Ground-state energy of soft matter in 4 dimensions with the contact repulsion max(0, 1 − r/1.4)³

Identical classical particles lie in 4 dimensions at mean density 1, with the pair energy v(r) = max(0, 1 − r/1.4)³. They may coincide. Bound e₀, the infimum of the energy per particle e over all periodic configurations, with any cell and any number of particles in it.

Bounds are rounded outwards (lower ones down, upper ones up) after allowing for numerical error, which can move even a round value. Unless stated otherwise, gaps come from the printed bounds.

Poisson summation gives, for any smooth and rapidly falling radial h,
e = [ĥ(0) − h(0)]/2 + ½ Σ n (v − h)(r) + ½ Σ m ĥ(k),
where n is the mean number of partners at distance r, m ≥ 0 is the Bragg intensity at |k| > 0 (1 for each reciprocal vector of a lattice), and transforms use exp(−2πik·x). The first term is Cohn and Kumar's bound if h ≤ v and ĥ ≥ 0. Numerically v̂(0) = 0.5416, and v̂ stays above −10⁻⁵ up to k = 4.

The best trial crystal from a wider scan, and four of its rivals, with each pair on a site costing v(0) = 1. Both v and e use the unrounded r, and e covers all shells, with the tail bounded.
crystal | per site | first three r (n) on other sites | v(r) | e, at most
D₄ | 1 | 1.189 (24), 1.682 (24), 2.06 (96) | 0.00341, 0, 0 | 0.04097
A₄ | 1 | 1.156 (20), 1.636 (30), 2.003 (60) | 0.00526, 0, 0 | 0.0527
A₄* | 1 | 1.094 (10), 1.34 (20), 1.729 (20) | 0.0105, 8.05×10⁻⁵, 0 | 0.0532
D₄ | 2 | 1.414 (48), 2 (48), 2.449 (192) | 0, 0, 0 | 0.501
A₄ | 2 | 1.375 (40), 1.945 (60), 2.382 (120) | 5.48×10⁻⁶, 0, 0 | 0.501

A certificate of degree 3. With x = πr² and y = πk², the transform takes x, x², x³ times e⁻ˣ to 2 − y, 6 − 6y + y², 24 − 36y + 12y² − y³ times e⁻ʸ. So
h = (0.246 + 0.0306x + 0.0384x² − 0.00981x³) e⁻ˣ has
ĥ = (0.30216 + 0.09216y − 0.07932y² + 0.00981y³) e⁻ʸ.
Interval arithmetic proves h ≤ v and ĥ ≥ 0. It's nearly tight at r = 1.23 (v = 0.001790, h = 0.001774) and k = 1.23 (ĥ = 1.4×10⁻⁵). With ĥ(0) = 0.30216 it gives e₀ ≥ 0.028.

Higher degrees, verified in the same way, with the best of five widths. Gaps are relative to the upper bound. The shells (uncertified) are the first with a weight over 0.001 in the relaxed optimum, the cheapest n, m ≥ 0 that obey Poisson's formula to that degree. No configuration need have them.
degree | x/πr² | r (n) | k (m) | lower bound | gap | seconds (for that width)
3 | 1 | 1.227 (30.4) | 1.227 (30.4) | 0.0285 | 30% | 0.06
7 | 1 | 1.207 (26.9), 1.937 (101) | 1.206 (26.9), 1.938 (101) | 0.03548 | 13% | 0.04
15 | 1 | 1.204 (26.4), 1.893 (76.9), 2.325 (95.9) | 1.204 (26.4), 1.893 (76.9) | 0.03633 | 11% | 0.1
27 | 1 | 1.204 (26.4), 1.89 (75.8), 2.307 (89.4) | 1.204 (26.4), 1.89 (75.8) | 0.03636 | 11% | 0.2
41 | 1.5 | 1.204 (26.4), 1.89 (75.7), 2.306 (89.2) | 1.204 (26.4), 1.89 (75.7) | 0.03636 | 11% | 0.3
So 0.03636 ≤ e₀ ≤ 0.04097.

The gap, from unrounded values, shell by shell in the best trial state:
shell | n or m | share of gap
r = 1.189 | 24 | 3.3%
r = 1.682 | 24 | 45.7%
r = 2.06 | 96 | 7.1%
k = 1.189 | 24 | 3.0%
k = 1.682 | 24 | 33.8%
k = 2.06 | 96 | 6.3%
Farther shells supply 0.8%.

The last h also proves e₀ ≥ 0.167369ρ − 0.131009 at every density ρ.